Casimir inequalities for the spin-(½, ½, 2, 2) Heisenberg polyacene strip

Each cell n ∈ ℤ has spins aₙ, bₙ, cₙ and dₙ of lengths ½, ½, 2 and 2 (ħ = 1), and

H = Σₙ [aₙ·cₙ + bₙ·dₙ + cₙ·aₙ₊₁ + dₙ·bₙ₊₁ + aₙ·bₙ].

Bound the ground-state energy per cell, e, in exact rationals by adding angular momenta.

Bounds and percentage ranges are rounded outwards (lower ends down, upper ends up), but a fraction's decimal after ≈ is rounded to the nearest. The gap and percentages come from the printed bounds.

Averaged over n, let x = ⟨aₙ·cₙ + bₙ·dₙ + cₙ·aₙ₊₁ + dₙ·bₙ₊₁⟩/4 and y = ⟨aₙ·bₙ⟩, so that e = 4x + y. A block here is two groups of spins, with one coupling inside each and one between them. The pairs in a group of total length A add up to [A(A + 1) − Σs(s + 1)]/2, and groups of lengths A ≥ B have a scalar product in [−B(A + 1), AB]. A block's lowest level, averaged over its images under the lattice's symmetries, is a linear inequality on the means, and a linear program combines these.

Single bonds give x ≥ −3/2 and y ≥ −3/4, so e ≥ −6 − 3/4 = −27/4 = −6.75.

Blocks of three spins:
- a₂·(c₁ + c₂) ≥ −½×(4 + 1), so x ≥ −5/4 (the last optimum had −3/2).
- a₁·(b₁ + c₁) ≥ −½×(5/2 + 1), so x + y ≥ −7/4 (was −9/4).
Then e = 3x + (x + y) ≥ −15/4 − 7/4 = −11/2 = −5.5. An optimal point is x = −5/4, y = −1/2.

Blocks of four spins:
- a₂·(c₁ + b₂ + c₂) ≥ −½×(9/2 + 1), so 2x + y ≥ −11/4 (was −3).
Then e = 2x + (2x + y) ≥ −5/2 − 11/4 = −21/4 = −5.25. An optimal point is x = −5/4, y = −1/4. Such blocks of five or six gain nothing in x and y alone.

All two-group blocks of up to six among seven consecutive spins (ordered a₁, b₁, c₁, d₁, a₂, …), with 10 unknowns, stay at −21/4.

From above, take products of blocks in which two groups at full length are coupled to their least total spin. The projection theorem gives the moments, and a bond between blocks has their product. Periods of 1 and 2 cells were searched.
- Single spins, repeated every cell: point a₁, d₁ up and b₁, c₁ down. Then x = −1 and y = −1/4, so e ≤ −17/4 = −4.25.
- Pairs: nothing lower was found.
- Up to five spins, repeated every two cells: couple d₁ + a₂ + d₂ (spin 9/2) with b₂ to total spin 4, pointing down, so that, for example, ⟨a₂·b₂⟩ = −11/36, ⟨d₁·b₂⟩ = −11/9, ⟨aᶻ₂⟩ = −22/45, ⟨dᶻ₁⟩ = −88/45 and ⟨bᶻ₂⟩ = 2/5; likewise c₂ + b₃ + c₃ with a₃, pointing up. Then x = (−4×11/9 − 4×1936/2025)/8 = −4411/4050 and y = −11/36, so e ≤ −37763/8100 ≈ −4.6621.

Numerically, weighted clusters of 8 spins certify e ≥ −5.217 (0.2 s for the best cluster tried), and a matrix-product state of bond dimension 32 certifies e ≤ −5.143 (1 s). The gap between the rational bounds −21/4 and −37763/8100 is 0.588, about 11% of |e| ≈ 5.143. By the numerical bounds, the rational lower bound's own error is 5 to 19% of that gap.

The matrix-product state has x = −1.228 and y = −0.230 (uncertified). Its excess over −21/4, which includes its own error, is the sum of each inequality's slack times its multiplier:

inequality | slack | multiplier | product
x ≥ −5/4 | 0.022 | 2 | 0.044
2x + y ≥ −11/4 | 0.064 | 1 | 0.064

These products, from the rounded means, add up to 0.108.

With coupling J on the y bonds, e = 4x + Jy. The inequalities above give:

J | optimal x, y | e ≥
0 to 2 | −5/4, −1/4 | −5 − (1/4)J
2 to 4 | −1, −3/4 | −4 − (3/4)J